Density-matrix conditions for an eight-site piece of the triangular lattice in the attractive Hubbard model

The sites, with one orbital each, lie on a triangular grid:

   1
 2   3   4   5
       6   7
         8

The 12 nearest-neighbour bonds are 1–2–3–4–5, 6–7–8, 1–3, 3–6, 4–6, 4–7, 5–7 and 6–8. The Hamiltonian is H = −t Σ hᵢⱼ + U Σ nᵢ↑nᵢ↓, where hᵢⱼ = Σσ (c†ᵢσ cⱼσ + h.c.) hops along a bond. Here t = 1 and U = −6, so energies are in units of t.

We bound E₀, the lowest energy of this finite lattice model with six electrons and any spin, by minimizing ⟨H⟩ under conditions that every two-electron density matrix obeys. The dual solutions are verified in interval arithmetic.

Bounds are rounded outwards (lower ones down, upper ones up). Gaps, gains and their percentages come from the printed numbers.

The one-electron levels are −3.338, −1.885, −0.618, 0, 1, 1.378, 1.618 and 1.845, so six free electrons close a shell below a gap of 0.618. The best determinant found gives E₀ ≤ −21.179 and a Lanczos vector of spin 0 over 3136 determinants gives E₀ ≤ −22.668, a correlation energy of 1.489.

Averaged over spin rotations and the four permutations of the sites that preserve H, the one- and two-electron density matrices have 421 distinct entries, which fix ⟨H⟩ and are tied by ⟨Σnᵢ⟩ = 6 and ⟨c†c(Σnᵢ − 6)⟩ = 0. Condition D asks for ⟨A†A⟩ ≥ 0 for every combination A of products cc, which gives blocks of 36 singlet and 28 triplet pairs. Alone, it lets all 15 electron pairs take the ground state of two electrons with the one-body terms divided by 5. That energy is at least −6.1028 for a singlet and −1.0447 for a triplet, so E₀ ≥ 15×(−6.1028) = −91.5420. This puts 2.10 electrons in one orbital.

Q does the same for c†c†, and G for c†c less a constant, with 64 charge and 64 spin operators. T1 and T2 ask for ⟨A†A + AA†⟩ ≥ 0 with A made of ccc or of c†cc, in which three-electron terms cancel; T2 has 512 spin-½ and 224 spin-3/2 operators. Symmetry splits the blocks further.

conditions | largest block | seconds | E₀ ≥ | gap/correlation energy
DQ | 19 | 0.2 | −91.247 | 4606%
DG | 30 | 0.3 | −23.130 | 31%
DQG | 30 | 0.3 | −23.088 | 28%
DQG + T1 | 65 | 0.8 | −22.971 | 20%
DQG + T2 terms within a bond | 41 | 0.4 | −23.062 | 26%
DQG + T2 terms on any two sites | 80 | 0.6 | −22.853 | 12%
DQG + T1 + T2 | 200 | 6.0 | −22.738 | 4.7%

The optima found violate the missing conditions by these lowest eigenvalues, for A with a unit vector of coefficients over distinct products of spin orbitals.

optimum | Q (singlet, triplet) | G (charge, spin) | T1 (spin ½, 3/2) | T2 (spin ½, 3/2)
D | −0.80, −0.74 | −3.4, −4.2 | −1.4, −1.4 | −4.2, −4.2
DQ | imposed | −1.9, −2.1 | −0.44, −0.40 | −2.1, −2.2
DG | −0.071, ≥ 0 | imposed | −0.093, −0.019 | −0.13, −0.065
DQG | imposed | imposed | −0.057, −0.022 | −0.089, −0.057
DQG + T1 | imposed | imposed | imposed | −0.057, −0.032

A most violated T2 operator at the DQG optimum has 3%, 54% and 43% of its weight on one, two and three sites. Of the 0.350 that T1 and T2 gain together, T1 alone brings 33% and T2 within bonds 7%. Taking one block out of DQG lowers its unrounded bound by 67.710 for G's spin block, 0.062 for D's singlets, 0.059 for G's charge block, 0.042 for Q's singlets and 0.006 for D's triplets, and by under 0.001 for Q's triplets. Some of the uncertified optimal moments compare with the symmetry-averaged trial state's as follows.

moment | DQ | DQG | all five | trial state
⟨n₁⟩ | 0.737 | 0.649 | 0.654 | 0.651
⟨n₃⟩ | 0.713 | 0.850 | 0.780 | 0.756
⟨n₄⟩ | 0.772 | 0.696 | 0.716 | 0.722
⟨n₅⟩ | 0.753 | 0.910 | 0.947 | 0.967
⟨n₇⟩ | 0.764 | 0.640 | 0.586 | 0.564
⟨n₁↑n₁↓⟩ | 1.828 | 0.262 | 0.259 | 0.256
⟨n₃↑n₃↓⟩ | 1.757 | 0.339 | 0.296 | 0.284
⟨n₄↑n₄↓⟩ | 1.901 | 0.270 | 0.271 | 0.273
⟨n₅↑n₅↓⟩ | 1.869 | 0.401 | 0.415 | 0.423
⟨n₇↑n₇↓⟩ | 1.881 | 0.238 | 0.204 | 0.191
⟨h₁₂⟩ | 0.190 | 0.824 | 0.862 | 0.878
⟨h₁₃⟩ | 0.174 | 0.819 | 0.845 | 0.864
⟨h₃₄⟩ | 0.177 | 0.570 | 0.506 | 0.456
⟨h₄₅⟩ | 0.189 | 0.780 | 0.833 | 0.868
⟨h₄₆⟩ | 0.201 | 0.587 | 0.557 | 0.531
⟨S₁·S₂⟩ | −0.011 | −0.042 | −0.047 | −0.050
⟨S₁·S₃⟩ | −0.010 | −0.040 | −0.046 | −0.048
⟨S₃·S₄⟩ | −0.010 | −0.020 | −0.021 | −0.019
⟨S₄·S₅⟩ | −0.011 | −0.036 | −0.043 | −0.046
natural occupation 2 | 0.917 | 1.604 | 1.571 | 1.575
natural occupation 3 | 0.808 | 1.220 | 1.289 | 1.329
natural occupation 4 | 0.739 | 0.558 | 0.556 | 0.525
natural occupation 5 | 0.642 | 0.237 | 0.228 | 0.220

As U varies, the first three rungs give these lower bounds.

U | best determinant | trial spin | E₀ ≤ | DQ | DG | DQG | last gap/correlation energy
−4 | −16.900 | 0 | −18.207 | −61.634 | −18.501 | −18.457 | 19%
1 | −10.523 | 0 | −10.634 | −10.873 | −10.660 | −10.653 | 17%
2 | −9.405 | 0 | −9.799 | −10.437 | −9.904 | −9.877 | 20%
4 | −7.626 | 0 | −8.614 | −10.008 | −8.988 | −8.926 | 32%
8 | −5.633 | 0 | −7.330 | −9.682 | −8.176 | −8.077 | 44%
16 | −4.270 | 0 | −6.307 | −9.465 | −7.622 | −7.466 | 57%